Cutting a C₂₀H₁₄ non-Kekulé diradical with four hexagons into fragments: lower bounds in the Hubbard model

The molecule is C₂₀H₁₄, with the SMILES [CH2]C([CH2])=C1C=CC2=CC3=CC=CC=C3C3=CC=CC1=C23. Its 20 carbons, numbered in that order, have one π orbital each, and the 23 bonds are 1–2–3, 4–5–…–20, 2–4, 4–19, 7–20, 9–14 and 15–20. The Hamiltonian is H = −t Σ hᵢⱼ + U Σ nᵢ↑nᵢ↓, where hᵢⱼ = Σσ (c†ᵢσ cⱼσ + h.c.) hops along a bond. Here t = 1 and U = 4, so energies are in units of t.

We bound E₀, the lowest energy of this finite lattice model with 20 π electrons, using interacting pieces of at most six atoms.

Bounds are rounded outwards (lower ones down, upper ones up), unless marked “about”. Gaps and percentages come from the printed numbers.

From above, the best determinant found, with Sᶻ = 1, gives −10.571 and a matrix-product state of bond dimension 300 gives E₀ ≤ −12.682, with a hopping energy of −21.6. For a lower bound, put xᵢ = nᵢ − 1 and qᵢ = xᵢ²/2. Since Σxᵢ = 0, the on-site terms equal 4Σqᵢ. If H is cut into pieces, E₀ is at least the sum of their lowest eigenvalues, each taken over all electron numbers N and spins S (Anderson's bound).

Start with the bonds. Each term is shared equally among those of the 23 pieces that contain it. Like pieces share a row.

piece | how many | N, S | energy ≥
−h₁₂ + 4q₁ + (4/3)q₂ | 2 | 2, 0 | −1.0704
−h₂₄ + (4/3)(q₂ + q₄) | 7 | 2, 0 | −1.4416
−h₄₅ + (4/3)q₄ + 2q₅ | 8 | 2, 0 | −1.3334
−h₅₆ + 2(q₅ + q₆) | 6 | 2, 0 | −1.2361

So E₀ ≥ −2×1.0704 − 7×1.4416 − 8×1.3334 − 6×1.2361 = −30.3158. The pieces' ground states disagree: ⟨q₂⟩ is 0.111 in {1, 2} but 0.171 in {2, 4} (the symmetry-averaged trial state has 0.121). Moving a little of a term to the piece where it contributes the higher energy raises the sum.

The next table tunes the shares, then adds a free-electron piece that spans the whole graph (its minimum is −Σ|one-electron levels|), and then lets overlapping pieces trade terms Sᵢ·Sⱼ, xᵢxⱼ and longer hops that cancel in the sum. A piece that lies inside a larger one is dropped. A linking piece is a bond that those rings miss, with its neighbours if that makes at most six.

pieces | how many | atoms in each | equal | tuned | free piece | trades | gap/hopping energy | seconds
bonds | 23 | 2 | −30.32 | −30.16 | −22.47 | −22.47 | 45% | 5.6
stars (an atom and its neighbours) | 18 | 3–4 | −17.72 | −15.42 | −15.42 | −15.31 | 12% | 6.6
connected triples | 34 | 3 | −19.98 | −18.30 | −17.76 | −17.71 | 23% | 17
hexagons with linking pieces | 5 | 6 | −15.92 | −15.69 | −15.54 | −15.45 | 13% | 16
connected sets of four | 58 | 4 | −19.97 | −15.09 | −15.09 | −14.65 | 9.1% | 140
bonds with all their neighbours | 21 | 4–6 | −17.46 | −14.66 | −14.66 | −14.13 | 6.7% | 89

For the bonds with all their neighbours, the three steps remove 59%, 0% and 11% of the equal shares' gap. The stars end above the hexagons with linking pieces, although the latter have up to six atoms. Without the free piece, the tuned bonds do worse than simply dropping U, which gives about −26.81.

Here is a whole certificate on the stars, with the shares from the column “tuned” rounded. A piece's slack is its mean in the trial state less its bound.

piece | copies | N, S | energy ≥ | slack
−(h₁₂ + h₂₃) − 0.6h₂₄ + 4(q₁ + q₂ + q₃) − 0.2q₄ | 1 | 4, 1 | −1.500 | 0.042
−0.4h₂₄ − 0.6h₄₅ − 0.5h₄,₁₉ + 4.3q₄ + 0.4q₅ | 1 | tie, 3 to 5 electrons | −0.930 | 0.234
−0.4h₄₅ − 0.5h₅₆ − 0.1q₄ + 3q₅ + 0.9q₆ | 1 | 3, 1/2 | −0.630 | 0.108
−0.5(h₄,₁₉ + h₁₉,₂₀) − 0.7h₁₈,₁₉ + 0.7q₁₈ + 4.1q₁₉ | 1 | tie, 3 to 5 electrons | −1.119 | 0.220
−0.5h₅₆ − 0.4h₆₇ + 0.6q₅ + 2.9q₆ − 0.1q₇ | 1 | 3, 1/2 | −0.675 | 0.143
−0.6(h₆₇ + h₇,₂₀) − 0.9h₇₈ + 0.2q₆ + 4.1q₇ + 1.4q₈ − 0.1q₂₀ | 1 | 4, 1 | −1.455 | 0.252
−0.1(h₇₈ + h₈₉) + 1.2q₈ | 1 | tie, 2 to 4 electrons | −0.113 | 0.050
−0.4h₇,₂₀ − 0.5(h₁₅,₂₀ + h₁₉,₂₀) + 4q₂₀ | 1 | tie, 2 to 6 electrons | −0.908 | 0.200
−0.9h₈₉ − 0.7h₉,₁₀ − 0.5h₉,₁₄ + 1.4q₈ + 4.1q₉ + 0.4q₁₀ − 0.1q₁₄ | 1 | 3, 1/2 or 5, 1/2 | −1.454 | 0.296
−0.3h₉,₁₀ − 0.4h₁₀,₁₁ − 0.1q₉ + 2.5q₁₀ + 0.4q₁₁ | 1 | 2, 0 or 4, 0 | −0.519 | 0.102
−0.5(h₉,₁₄ + h₁₄,₁₅) − 0.7h₁₃,₁₄ + 0.6q₁₃ + 4.2q₁₄ | 1 | tie, 3 to 5 electrons | −1.118 | 0.233
−0.6h₁₀,₁₁ − 0.5h₁₁,₁₂ + 1.1q₁₀ + 3.8q₁₁ − 0.2q₁₂ | 1 | 2, 0 or 4, 0 | −0.765 | 0.122
−0.5h₁₁,₁₂ − 0.6h₁₂,₁₃ − 0.2q₁₁ + 3.7q₁₂ + 0.8q₁₃ | 1 | 2, 0 or 4, 0 | −0.814 | 0.136
−0.4h₁₂,₁₃ − 0.3h₁₃,₁₄ + 0.5q₁₂ + 2.6q₁₃ − 0.1q₁₄ | 1 | 2, 0 or 4, 0 | −0.495 | 0.097
−0.5(h₁₄,₁₅ + h₁₅,₂₀) − 0.7h₁₅,₁₆ + 4.1q₁₅ + 0.7q₁₆ + 0.1q₂₀ | 1 | 4, 1 | −1.110 | 0.227
−0.3h₁₅,₁₆ − 0.4h₁₆,₁₇ − 0.1q₁₅ + 2.8q₁₆ + 0.3q₁₇ | 1 | 2, 0 or 4, 0 | −0.503 | 0.122
−0.6(h₁₆,₁₇ + h₁₇,₁₈) + 0.5q₁₆ + 3.4q₁₇ + 0.6q₁₈ | 1 | 3, 1/2 | −0.906 | 0.141
−0.4h₁₇,₁₈ − 0.3h₁₈,₁₉ + 0.3q₁₇ + 2.7q₁₈ − 0.1q₁₉ | 1 | 2, 0 or 4, 0 | −0.513 | 0.118

So E₀ ≥ −1.500 − 0.930 − 0.630 − 1.119 − 0.675 − 1.455 − 0.113 − 0.908 − 1.454 − 0.519 − 1.118 − 0.765 − 0.814 − 0.495 − 1.110 − 0.503 − 0.906 − 0.513 = −15.527. The slacks add up to 2.843, which is this certificate's gap up to rounding, and 10% of that lies in the piece on {8, 9, 10, 14}. The best entry in the table of all the cuts gives −14.13 ≤ E₀ ≤ −12.682.